Closed-walk bounds for the Kitaev model on a 2/7-depleted square lattice, K = (1, 1, 1, 1)

Spins 1/2, with their three Pauli matrices Γ, sit on an infinite square lattice with 2/7 of its sites removed. Its 2D cell has five sites (A1, A2, B1, B2, C), and C(−1,0) is C shifted by (−1,0) cells. Each cell's six bonds form four symmetry classes:
class 1, K₁ = 1: A1–B1, A2–B2 (making dimers)
class 2, K₂ = 1: A1–A2 (making dimers)
class 3, K₃ = 1: A1–C, A2–C(−1,0) (making three-site paths)
class 4, K₄ = 1: B1–B2(0,−1) (making dimers)
A site uses a different Γ for each of its bonds in H = Σ K ΓᵢΓⱼ. Bound the ground-state energy per site, e, without assuming a flux sector.

Bounds are rounded outwards (lower ones down, upper ones up). Gaps come from the printed bounds.

Kitaev's mapping turns H into free Majorana fermions with conserved bond signs uᵢⱼ = −uⱼᵢ = ±1. For the best signs, e = −⟨|ε|⟩/2, averaged over the eigenvalues ε of Mᵢⱼ = iKuᵢⱼ. Row sums show |ε| ≤ 3. The moments μₙ = ⟨εⁿ⟩ count closed walks, and odd loops cancel against their reverses. Let w₁ be the mean product of iu around these loops, from −1 (π flux) to 1:
w₁: A1–A2–B2–B1(0,1)–A1(0,1)–C(0,1)–A2(1,1)–A1(1,1)–B1(1,1)–B2(1,0)–A2(1,0)–C, one dodecagon a cell
With ΣK² = 3 at A1, 2 at B1 and 2 at C,
  μ₂ = 12/5
  μ₄ = 48/5
  μ₆ = 222/5
  μ₈ = 1096/5
  μ₁₀ = 5612/5
  μ₁₂ = 29418/5 + (24/5)w₁
  μ₁₄ = 156784/5 + (504/5)w₁
  μ₁₆ = 846056/5 + (6496/5)w₁

Cauchy–Schwarz gives e ≥ −√μ₂/2 ≥ −0.7746. An even polynomial that touches t = |ε| from above at 1 and 2 uses more:
  44 + 75t² − 12t⁴ + t⁶ − 108t = (t − 1)²(t − 2)²(11 + 6t + t²) ≥ 0.
Averaging gives 108⟨|ε|⟩ ≤ 766/5 for any flux. So e ≥ −383/540 > −0.7093.

For a trial sector, take u = 1 along each bond as listed, but −1 on A2–B2, repeated by (1,1) and (1,−1). Then w₁ = −1, and this sector has μ₄ = 48/5 and μ₆ = 222/5. Hölder's inequality gives e ≤ −√(μ₂³/μ₄)/2 ≤ −0.6000, and polynomials under |ε| of degree 8, 12, 16, 20 and 60 give −0.6538, −0.6711, −0.6786, −0.6814 and −0.6871. An uncertified band sum is −0.6874.

Any even polynomial above |ε| on [0, 3] bounds e from below once every loop is given its worst flux. A linear program picks one of each degree, and Sturm's theorem checks it. The last two columns describe the uncertified optimum, and like the gap they use the loop relations.
degree | loop types | e ≥ | with loop relations | relative gap to −0.6871 | touches at t | w₁
2 | 0 | −0.7746 | −0.7746 | 13% | 1.5 | –
4 | 0 | −0.7412 | −0.7412 | 7.9% | 1.3, 3.0 | –
6 | 0 | −0.7059 | −0.7059 | 2.7% | 0.9, 2.2 | –
8 | 0 | −0.7019 | −0.7019 | 2.2% | 0.8, 2.1, 3.0 | –
10 | 0 | −0.6940 | −0.6940 | 1.0% | 0.6, 1.7, 2.3 | –
12 | 1 | −0.6931 | −0.6931 | 0.87% | 0.6, 1.6, 2.3, 3.0 | −1
14 | 1 | −0.6907 | −0.6907 | 0.52% | 0.5, 1.3, 1.9, 2.3 | −1
16 | 1 | −0.6903 | −0.6903 | 0.47% | 0.5, 1.3, 1.9, 2.3, 3.0 | −1
18 | 2 | −0.6894 | −0.6894 | 0.33% | 0.4, 1.1, 1.6, 2.1, 2.4 | −1
20 | 3 | −0.6892 | −0.6891 | 0.29% | 0.4, 1.0, 1.6, 2.0, 2.4, 3.0 | −1
The 4 loop relations at degree 20 are the linear inequalities that follow when two loops' signs fix that of a third.

The best lower bound is the table's entry for degree 20 with loop relations, from a separate polynomial that isn't printed. So −0.6891 ≤ e ≤ −0.6871. At degree 20 with the loop relations, w₁ ≥ 0.42 would force e ≥ −0.6869, so over 29% of those dodecagons have π flux. The 0.002 between the bounds is too wide for this energy argument to fix the sign of w₁.